The lowest band of a hard-walled channel in a stepped magnetic field

H = −∂²/∂x² + (−i∂/∂y − A(x))² acts in the continuum strip, with ψ = 0 at x = 0 and ψ = 0 at x = 1.5. The field B = A′ is 1 for 0 < x < 1 and 2 for 1 < x < 1.5, and A(0) = 0. Enclose E, the bottom of the spectrum.

Bounds are rounded outwards (lower ones down, upper ones up), and the parabolas' minima are rounded down. Gaps come from the printed numbers.

Here A = x and 2x − 1 in turn. For ψ = e^(iky)f(x), the potential for f is (A − k)², with lowest level E(k). The commutator of the two velocities gives H ≥ B ≥ 1. Keeping some kinetic energy, H ≥ −0.9775∂²/∂x² + 0.15B, a potential with steps 0.15 and 0.3 whose spectrum starts above 4.466.

From above, take f = 3x − 2x² on 0 < x < 1.5.
x | ∫f² | ∫f′² | ∫Af² | ∫A²f²
0 to 1 | 4/5 | 7/3 | 31/60 | 13/35
1 to 1.5 | 17/80 | 13/6 | 131/480 | 151/420
The best k is ⟨A⟩ ≈ 0.7798, with energy 4.4444 + 0.7219 − 0.6081, so E ≤ 4.559.

A ranges from 0 to 2, and beyond those k the potential only rises. In between, E(k) − k² is a minimum of functions linear in k, so it's concave and lies above its chords. Fine step potentials bound E(k) at each node:
k | E(k) ≥ | parabola below E back to the last node (rounded) | its minimum
0 | 5.070 | – | –
0.8 | 4.488 | k² − 1.5275k + 5.0700 | 4.486 at 0.76
2 | 5.945 | k² − 1.5858k + 5.1167 | 4.488 at 0.8
The weakest stretch, 0 to 0.8, gives E ≥ 4.486.

Finite elements at k = 0.774 give E ≤ 4.488325. Adding nodes where the bound is weakest, with each E(k) bounded to five places:
nodes | weakest k | lower | gap/max abs(B) | seconds
2 | 0.78 | 4.460 | 0.014 | 0.03
4 | 0.77 | 4.48813 | 9.8e-5 | 0.05
5 | 0.77 | 4.488259 | 3.3e-5 | 0.06
With 5 nodes, the parabolas stay above the unrounded upper bound outside [0.76, 0.8], so any minimizing k lies there.

At k = 0.774, ⟨x⟩ ≈ 0.75, ⟨(A − k)²⟩ ≈ 0.101 and E″ ≈ 1.9, and the regions hold 0.8076 and 0.1924 of the state (uncertified).